A lower bound worked in full for HPPPH, (5e, 4o)

The model geometry is planar C2v, with these bond lengths in Å: P1–P2, P2–P3 2.11; P1–H1, P3–H2 1.43. Angles: P3–P2–P1 98°, H1–P1–P2 93°. Dihedral: P3–P2–P1–H1 180°. H is the Coulomb Hamiltonian of 5 electrons in the 4 natural orbitals of a ²A₂ CASSCF/cc-pVDZ solution, with 21 inner orbitals (11 a₁, 1 a₂, 2 b₁, 7 b₂) kept full.

Orbitals (C2v labels; main atomic weights):
1 (b₂): nonbonding; P1/P3 3s 60%, P1/P3 3p 34%
2 (b₁): π(P–P); P1/P3 3p 49%, P2 3p 50%
3 (a₂): nonbonding π; P1/P3 3p 99%
4 (b₁): π*(P–P); P1/P3 3p 50%, P2 3p 50%

With E_pq = Σ_σ a†_pσ a_qσ, and leaving out the constant energy of the nuclei and inner orbitals, H = Σ h_pq E_pq + ½ Σ (pq|rs)(E_pq E_rs − δ_qr E_ps). The integrals below, rounded to whole millihartrees (mEh), define this finite model, whose lower bounds say nothing about the continuum. Those not related to them by permutation symmetry are zero.
h₁₁ = −1581, h₂₂ = −1362, h₃₃ = −1274, h₄₄ = −1159, h₂₄ = −27
(11|11) = 325, (22|22) = 301, (33|33) = 288, (44|44) = 294, (11|22) = 237, (11|33) = 275, (11|44) = 245, (22|33) = 260, (22|44) = 291, (33|44) = 258
(12|12) = 12, (13|13) = 34, (14|14) = 22, (23|23) = 70, (24|24) = 68, (34|34) = 68
(11|24) = 39, (12|14) = 15, (22|24) = −34, (23|34) = 65, (24|33) = 32, (24|44) = −33

Enclose its lowest doublet energy E by a trial state and a certificate short enough to check.

Energy bounds are rounded outwards (lower ones down, upper ones up), and floors on eigenvalues and the certificate's constant are rounded down. Gaps come from the printed energies.

The determinant Φ with occupations |2210⟩ has E₀ = 2h₁₁ + 2h₂₂ + h₃₃ + (11|11) + (22|22) + 4(11|22) + 2(11|33) + 2(22|33) − 2(12|12) − (13|13) − (23|23) = −4644. These orthogonal functions have its spin:
E₄₃E₃₂Φ, with squared norm 2 and coupling to Φ h₂₄ + 2(11|24) − (12|14) + (22|24) + (23|34) + (24|33) = 99
E₄₂²Φ/2, with coupling to Φ (24|24) = 68, lies −2h₂₂ + 2h₄₄ − (22|22) + (44|44) − 4(11|22) + 4(11|44) − 2(22|33) + 2(33|44) + 2(12|12) − 2(14|14) + (23|23) − (34|34) = 409 above it
On Φ and these, H − E₀ has the lower triangle [0; 99, 532; 68, −95, 409]. The coefficients 1, −0.2, −0.2 give E ≤ −4644 − 36.76/1.12 ≤ −4676.82. Full CI, which is numerically exact, gives E ≤ −4683.418, so the correlation energy E₀ − E is 39.418 mEh.

On 5 electrons, H is a sum over pairs of K = (h + h′)/4 + v, where h and h′ act on the pair's two electrons and v is their repulsion. A doublet has on average 4 singlet and 6 triplet pairs. Each costs at least K's lowest eigenvalue for its spin (the D condition). The normalized pair 11 has 2×(−1581)/4 + 325 = −465.5, and 12 has (−1581 − 1362)/4 + 237 ± 12. Here are K's blocks, as rounded lower triangles, each with a floor on its eigenvalues that was proved by exact elimination.
Singlet 11, 22, 24, 33, 44: [−465.5; 12.0, −380.0; 21.2, −57.6, −271.3; 34.0, 70.0, 91.9, −349.0; 22.0, 68.0, −56.2, 68.0, −285.5] ≥ −490.6
Singlet 12, 14: [−486.8; 47.3, −418.0] ≥ −510.9
Singlet 13: at least −404.8
Singlet 23, 34: [−329.0; 90.3, −282.3] ≥ −399.0
Triplet 12, 14: [−510.8; 17.3, −462.0] ≥ −516.4
Triplet 13: at least −472.8
Triplet 23, 34: [−469.0; 39.8, −418.3] ≥ −490.9
Triplet 24: at least −407.3
So E ≥ −4×510.9 − 6×516.4 = −5142.0, a gap of 1163% of the correlation energy.

Holes give the Q condition. The full shell has the Fock elements F₁₁ = −1581 + 325 + 2×237 − 12 + 2×275 − 34 + 2×245 − 22 = 190, F₂₂ = −1362 + 301 + 2×237 − 12 + 2×260 − 70 + 2×291 − 68 = 365, F₃₃ = −1274 + 288 + 2×275 − 34 + 2×260 − 70 + 2×258 − 68 = 428, F₄₄ = −1159 + 294 + 2×245 − 22 + 2×291 − 68 + 2×258 − 68 = 565 and F₂₄ = −32, and the energy tr(h + F) = −3828. Its 3 holes have −F for h and the same repulsion, and form 1.5 singlet and 1.5 triplet pairs.
Singlet 11, 22, 24, 33, 44: [135.0; 12.0, −64.0; 21.2, −25.5, −106.0; 34.0, 70.0, 91.9, −140.0; 22.0, 68.0, −24.0, 68.0, −271.0] ≥ −319.7
Singlet 12, 14: [−28.5; 70.0, −110.5] ≥ −150.7
Singlet 13: 0.0
Singlet 23, 34: [−66.5; 113.0, −170.5] ≥ −242.9
Triplet 12, 14: [−52.5; 40.0, −154.5] ≥ −168.4
Triplet 13: −68.0
Triplet 23, 34: [−206.5; 17.0, −306.5] ≥ −309.4
Triplet 24: −242.0
So E ≥ −3828 − 1.5×319.7 − 1.5×309.4 ≥ −4771.7, a gap of 224%.

Subtracting squares first does better. Let γ_pq = ⟨E_pq⟩ and Γ_pq,rs = Σ_στ ⟨a†_pσ a†_qτ a_sτ a_rσ⟩ = Γ_qp,sr = Γ_rs,pq in a real state, so that ⟨H⟩ = Σ h_pq γ_pq + ½ Σ (pr|qs) Γ_pq,rs. ‖B‖² is ⟨B†B⟩ summed over any spin components, P†_pq = a†_p↑a†_q↓ + a†_q↑a†_p↓ (one term if p = q), T†_pq creates a normalized triplet pair, and σ_pq = a†_p σ a_q with Pauli's matrices.
s₁ = ‖P†₂₂ − 0.44P†₂₄ + 0.25P†₄₄‖² = 1.4497 − 1.1936γ₂₂ − 0.2561γ₄₄ + 1.1γ₂₄ + 0.5Γ₂₂,₂₂ + 0.1936Γ₂₄,₂₄ + 0.1936Γ₂₄,₄₂ + 0.03125Γ₄₄,₄₄ − 0.88Γ₂₂,₂₄ + 0.25Γ₂₂,₄₄ − 0.22Γ₂₄,₄₄
s₂ = ‖E₂₃ + 0.76E₃₄ + 0.35E₃₂ + 0.31E₄₃‖² = 0.1225γ₂₂ + 1.0961γ₃₃ + 0.5776γ₄₄ + 0.532γ₂₄ + 1.1225Γ₂₃,₃₂ + 0.6737Γ₃₄,₄₃ + 0.7Γ₂₂,₃₃ + 1.152Γ₂₃,₃₄ + 1.737Γ₂₄,₃₃ + 0.4712Γ₃₃,₄₄
s₃ = ‖P†₁₃‖² = 2 − γ₁₁ − γ₃₃ + Γ₁₃,₁₃ + Γ₁₃,₃₁
s₄ = ‖P†₁₄ + 0.48P†₁₂‖² = 2.4608 − 1.2304γ₁₁ − 0.2304γ₂₂ − γ₄₄ − 0.96γ₂₄ + 0.2304Γ₁₂,₁₂ + 0.2304Γ₁₂,₂₁ + Γ₁₄,₁₄ + Γ₁₄,₄₁ + 0.96Γ₁₂,₁₄ + 0.96Γ₁₂,₄₁
s₅ = ‖P†₁₁ + 0.11P†₃₃ + 0.05P†₄₄‖² = 1.0146 − γ₁₁ − 0.0121γ₃₃ − 0.0025γ₄₄ + 0.5Γ₁₁,₁₁ + 0.00605Γ₃₃,₃₃ + 0.00125Γ₄₄,₄₄ + 0.11Γ₁₁,₃₃ + 0.05Γ₁₁,₄₄ + 0.0055Γ₃₃,₄₄
s₆ = ‖T†₁₄ + 0.14T†₁₂‖² = 3.0588 − 1.5294γ₁₁ − 0.0294γ₂₂ − 1.5γ₄₄ − 0.42γ₂₄ + 0.0098Γ₁₂,₁₂ − 0.0098Γ₁₂,₂₁ + 0.5Γ₁₄,₁₄ − 0.5Γ₁₄,₄₁ + 0.14Γ₁₂,₁₄ − 0.14Γ₁₂,₄₁
s₇ = ‖P†₁₂ − 0.48P†₁₄‖² = 2.4608 − 1.2304γ₁₁ − γ₂₂ − 0.2304γ₄₄ + 0.96γ₂₄ + Γ₁₂,₁₂ + Γ₁₂,₂₁ + 0.2304Γ₁₄,₁₄ + 0.2304Γ₁₄,₄₁ − 0.96Γ₁₂,₁₄ − 0.96Γ₁₂,₄₁
s₈ = ‖σ₁₁‖² = 3γ₁₁ − 3Γ₁₁,₁₁
s₉ = ‖P†₁₁ + 0.42P†₂₂ + 0.16P†₄₄‖² = 1.202 − γ₁₁ − 0.1764γ₂₂ − 0.0256γ₄₄ + 0.5Γ₁₁,₁₁ + 0.0882Γ₂₂,₂₂ + 0.0128Γ₄₄,₄₄ + 0.42Γ₁₁,₂₂ + 0.16Γ₁₁,₄₄ + 0.0672Γ₂₂,₄₄
s₁₀ = ‖T†₁₂ − 0.14T†₁₄‖² = 3.0588 − 1.5294γ₁₁ − 1.5γ₂₂ − 0.0294γ₄₄ + 0.42γ₂₄ + 0.5Γ₁₂,₁₂ − 0.5Γ₁₂,₂₁ + 0.0098Γ₁₄,₁₄ − 0.0098Γ₁₄,₄₁ − 0.14Γ₁₂,₁₄ + 0.14Γ₁₂,₄₁

In ⟨H⟩ − 90s₁ − 89s₂ − 68.2s₃ − 72s₄ − 334s₅ − 48.5s₆ − 35s₇ − 23.3s₈ − 30s₉ − 9.9s₁₀, these coefficients change:
constant: −1.4497×90 − 2×68.2 − 2.4608×72 − 1.0146×334 − 3.0588×48.5 − 2.4608×35 − 1.202×30 − 3.0588×9.9 ≥ −1083.75
γ₁₁: −1581 + 68.2 + 1.2304×72 + 334 + 1.5294×48.5 + 1.2304×35 − 3×23.3 + 30 + 1.5294×9.9 ≈ −997.73
γ₂₂: −1362 + 1.1936×90 − 0.1225×89 + 0.2304×72 + 0.0294×48.5 + 35 + 0.1764×30 + 1.5×9.9 ≈ −1192.32
γ₃₃: −1274 − 1.0961×89 + 68.2 + 0.0121×334 ≈ −1299.31
γ₄₄: −1159 + 0.2561×90 − 0.5776×89 + 72 + 0.0025×334 + 1.5×48.5 + 0.2304×35 + 0.0256×30 + 0.0294×9.9 ≈ −1032.65
γ₂₄: −54 − 1.1×90 − 0.532×89 + 0.96×72 + 0.42×48.5 − 0.96×35 − 0.42×9.9 ≈ −148.62
Γ₁₁,₁₁: 162.5 − 0.5×334 + 3×23.3 − 0.5×30 = 50.4
Γ₁₂,₁₂: 237 − 0.2304×72 − 0.0098×48.5 − 35 − 0.5×9.9 ≈ 179.99
Γ₁₂,₂₁: 12 − 0.2304×72 + 0.0098×48.5 − 35 + 0.5×9.9 ≈ −34.16
Γ₁₃,₁₃: 275 − 68.2 = 206.8
Γ₁₃,₃₁: 34 − 68.2 = −34.2
Γ₁₄,₁₄: 245 − 72 − 0.5×48.5 − 0.2304×35 − 0.0098×9.9 ≈ 140.59
Γ₁₄,₄₁: 22 − 72 + 0.5×48.5 − 0.2304×35 + 0.0098×9.9 ≈ −33.72
Γ₂₂,₂₂: 150.5 − 0.5×90 − 0.0882×30 ≈ 102.85
Γ₂₃,₃₂: 70 − 1.1225×89 ≈ −29.9
Γ₂₄,₂₄: 291 − 0.1936×90 ≈ 273.58
Γ₂₄,₄₂: 68 − 0.1936×90 ≈ 50.58
Γ₃₃,₃₃: 144 − 0.00605×334 ≈ 141.98
Γ₃₄,₄₃: 68 − 0.6737×89 ≈ 8.04
Γ₄₄,₄₄: 147 − 0.03125×90 − 0.00125×334 − 0.0128×30 ≈ 143.39
Γ₁₁,₂₂: 12 − 0.42×30 = −0.6
Γ₁₁,₃₃: 34 − 0.11×334 = −2.74
Γ₁₁,₄₄: 22 − 0.05×334 − 0.16×30 = 0.5
Γ₁₂,₁₄: 78 − 0.96×72 − 0.14×48.5 + 0.96×35 + 0.14×9.9 ≈ 37.08
Γ₁₂,₄₁: 30 − 0.96×72 + 0.14×48.5 + 0.96×35 − 0.14×9.9 ≈ −0.12
Γ₂₂,₂₄: −68 + 0.88×90 = 11.2
Γ₂₂,₃₃: 70 − 0.7×89 = 7.7
Γ₂₂,₄₄: 68 − 0.25×90 − 0.0672×30 ≈ 43.48
Γ₂₃,₃₄: 130 − 1.152×89 ≈ 27.47
Γ₂₄,₃₃: 130 − 1.737×89 ≈ −24.59
Γ₂₄,₄₄: −66 + 0.22×90 = −46.2
Γ₃₃,₄₄: 68 − 0.4712×89 − 0.0055×334 ≈ 24.23
Sharing each, unrounded, among its equal moments gives new integrals, and a new K.
Singlet 11, 22, 24, 33, 44: [−398.07; −0.60, −390.45; 21.21, −18.35, −232.09; −2.74, 7.70, −17.39, −365.70; 0.50, 43.48, −58.94, 24.23, −229.55] ≥ −401.65
Singlet 12, 14: [−401.69; −0.10, −400.72] ≥ −401.71
Singlet 13: at least −401.67
Singlet 23, 34: [−392.81; 27.16, −316.95] ≥ −401.54
Triplet 12, 14: [−333.36; 0.02, −333.29] ≥ −333.37
Triplet 13: at least −333.27
Triplet 23, 34: [−333.01; 0.31, −333.03] ≥ −333.34
Triplet 24: at least −333.25
So E ≥ −1083.75 − 4×401.71 − 6×333.37 = −4690.81, a gap of 19%, and with the short trial state −4690.81 ≤ E ≤ −4676.82.

What each square buys, with the weights optimized afresh each time:
square | E ≥ with those up to it | E ≥ with all but it
s₁ | −4990 | −4804.1
s₂ | −4938 | −4962
s₃ | −4892 | −4763.9
s₄ | −4865.1 | −4770.8
s₅ | −4846.7 | −4843.5
s₆ | −4816.7 | −4728.9
s₇ | −4753.9 | −4787.8
s₈ | −4721.8 | −4743.0
s₉ | −4695.5 | −4717.6
s₁₀ | −4689.9 | −4695.5

A semidefinite program over all squares of aa, a†a† and a†a (DQG) certifies −4684.934 (a gap of 3.8%, in 0.03 s). Adding T1 and T2′, the sums of two squares of cubic operators whose three-electron terms cancel, gives −4683.419 (exact but for rounding).